A one-dimensional cluster ABCD with contact forces

The real line holds one particle A of mass 2, one particle B of mass 2, one particle C of mass 4 and one particle D of mass 1. H = Σpᵢ²/2mᵢ + Σgᵢⱼδ(xᵢ − xⱼ) over six pairs (ħ = 1), where g(AB) = −1, g(AC) = −2, g(AD) = −1, g(BC) = −1, g(BD) = 0 and g(CD) = 0. Is ABCD stable, and where is the bottom E of its spectrum?

Decimal bounds, including those on the margin of stability, are rounded outwards (lower ones down, upper ones up). Percentages come from the printed bounds.

A pair of reduced mass μ has the cusp exp(−κ|x|), with κ = −μg: κ(AB) = 1 × 1 = 1, κ(AC) = 2 × 4/3 = 8/3, κ(AD) = 1 × 2/3 = 2/3, κ(BC) = 1 × 4/3 = 4/3, κ(BD) = 0 × 2/3 = 0 and κ(CD) = 0 × 4/5 = 0. So AB is bound at −½ × 1 × 1 = −1/2, AC is bound at −½ × 8/3 × 2 = −8/3, AD is bound at −½ × 2/3 × 1 = −1/3 and BC is bound at −½ × 4/3 × 1 = −2/3.

Hall–Post: the internal kinetic energy is the sum of the pairs' relative ones with weights (mᵢ + mⱼ)/9, and each weight divides that pair's energy. That gives E ≥ −(1/2)/(4/9) − (8/3)/(2/3) − (1/3)/(1/3) − (2/3)/(2/3) = −57/8 = −7.1250.

Barta: E is at least the least Hψ/ψ of any positive ψ. The product ψ of the six cusps cancels every δ, and decays in each gap at the rate a = Σκ of the pairs spanning it. With vᵢ = −∂ᵢ ln ψ/mᵢ, the twelve orderings up to reflection have
ordering | a | v | Hψ/ψ = −Σ½mv² | probability
ABCD | 13/3, 14/3, 2/3 | −13/6, −1/6, 1, 2/3 | −125/18 | 11/130
ABDC | 13/3, 14/3, 4 | −13/6, −1/6, 2/3, 1 | −125/18 | 11/780
ACBD | 13/3, 3, 2/3 | −13/6, 1/3, 7/6, 2/3 | −13/2 | 77/585
ACDB | 13/3, 3, 7/3 | −13/6, 1/3, 2/3, 7/6 | −13/2 | 22/585
ADBC | 13/3, 11/3, 4 | −13/6, 2/3, −1/6, 1 | −125/18 | 7/390
ADCB | 13/3, 11/3, 7/3 | −13/6, 2/3, 1/3, 7/6 | −13/2 | 2/65
BACD | 7/3, 14/3, 2/3 | −7/6, −7/6, 1, 2/3 | −89/18 | 11/70
BADC | 7/3, 14/3, 4 | −7/6, −7/6, 2/3, 1 | −89/18 | 11/420
BCAD | 7/3, 11/3, 2/3 | −7/6, −1/3, 3/2, 2/3 | −73/18 | 1/5
BDAC | 7/3, 3, 4 | −7/6, −2/3, −1/2, 1 | −23/6 | 11/270
CABD | 4, 3, 2/3 | −1, 1/2, 7/6, 2/3 | −23/6 | 77/540
CBAD | 4, 11/3, 2/3 | −1, 1/6, 3/2, 2/3 | −9/2 | 7/60
The least value, in ABCD, ABDC and ADBC, proves E ≥ −125/18 ≥ −6.9445. The probabilities go as 1/Πa, and averaging gives E ≤ −91/18 ≤ −5.0555.

The v need not be a gradient. Squaring ∂ᵢ + mᵢvᵢ proves E ≥ −max Σ½mv² whenever the separation speeds of two neighbours, before and after their exchange, add up to at least −2g: 2 for AB, 4 for AC, 2 for AD, 2 for BC, 0 for BD and 0 for CD. The optimum rounds to this, with v reversed and negated in mirror images.
ordering | v | Σ½mv²
ABCD | −1.84, −0.23, 0.87, 0.67 | 5.17675
ABDC | −1.85, −0.2, 0.66, 0.86 | 5.1595
ACBD | −1.9, 0.21, 1.11, 0.7 | 5.1753
ACDB | −1.91, 0.25, 0.67, 1.08 | 5.16395
ADBC | −1.84, 0.63, −0.23, 0.88 | 5.18575
ADCB | −1.9, 0.65, 0.23, 1.12 | 5.18145
BACD | −1.38, −0.99, 0.99, 0.79 | 5.15675
BADC | −1.37, −1.02, 0.79, 0.99 | 5.18955
BCAD | −1.3, −0.42, 1.6, 1.05 | 5.15405
BDAC | −1.26, −0.85, −0.66, 1.18 | 5.16925
CABD | −1.18, 0.71, 1.23, 0.82 | 5.138
CBAD | −1.06, 0.06, 1.54, 1.07 | 5.19485
In BCAD, for instance, BC has 0.88 + 1.12 = 2 with CBAD, CA has 2.02 + 1.98 = 4 with BACD and AD has −0.55 + 2.55 = 2 with BCDA. Hence E ≥ −5.19485.

For an upper bound, let the rate in a gap depend freely on the two groups that it separates: a = 4 for A–BCD, 2.5 for B–ACD, 4.3 for C–ABD, 0.82 for D–ABC, 4.6 for AB–CD, 3.1 for AC–BD and 3.9 for AD–BC.
ordering | probability | v | Σ½mv² | contacts Σga
ABCD | 0.0953 | −2, −0.3, 0.945, 0.82 | 6.212 | −4 − 4.6 = −8.6
ABDC | 0.0182 | −2, −0.3, 0.3, 1.075 | 6.446 | −4
ACBD | 0.1414 | −2, 0.225, 1.14, 0.82 | 5.737 | −8 − 3.1 = −11.1
ACDB | 0.0464 | −2, 0.225, 0.6, 1.25 | 5.844 | −8
ADBC | 0.0214 | −2, 0.1, −0.2, 1.075 | 6.356 | −4 − 4.3 = −8.3
ADCB | 0.0369 | −2, 0.1, 0.35, 1.25 | 5.813 | −4 − 2.5 = −6.5
BACD | 0.1524 | −1.25, −1.05, 0.945, 0.82 | 4.787 | −2.5 − 9.2 = −11.7
BADC | 0.0291 | −1.25, −1.05, 0.3, 1.075 | 5.021 | −2.5 − 4.6 = −7.1
BCAD | 0.1798 | −1.25, −0.35, 1.54, 0.82 | 4.515 | −2.5 − 7.8 − 0.82 = −11.12
BDAC | 0.0431 | −1.25, −0.6, −0.6, 1.075 | 4.414 | −3.1 − 8.6 = −11.7
CABD | 0.1315 | −1.075, 0.6, 1.14, 0.82 | 4.307 | −8.6 − 3.1 = −11.7
CBAD | 0.1045 | −1.075, 0.2, 1.54, 0.82 | 5.059 | −4.3 − 3.9 − 0.82 = −9.02
The unrounded entries give E ≤ −5.1107, and sums of 3, 8 and 24 such functions give −5.1164, −5.1278 and −5.1311 (0.64 s).

Against E ≤ −5.1311, relative gaps are 39% for Hall–Post, 35% for Barta and 0.69% for the unrounded v, whose bound is −5.1666 (20 ms). Uncertified, the optimum's multipliers (and the trial state) give probability 0.160 (0.171) to BCAD, 0.144 (0.150) to BACD and 0.153 (0.148) to ACBD, the trial state's three likeliest orderings, while ⟨δ⟩ is 1.76 (1.74) for AB, 2.91 (2.90) for AC, 0.82 (0.77) for AD, 1.93 (1.96) for BC, 0.59 (0.61) for BD and 0.65 (0.68) for CD.

The same bound on the fragments gives thresholds of at least −4.7410 for D + ABC, at least −3.0799 for B + ACD, −8/3 for AC + BD, −1 for AD + BC, at least −0.8699 for C + ABD, at least −0.6667 for A + BCD and −1/2 for AB + CD. So ABCD is stable, by at least 0.3901, or about 7.6% of |E|.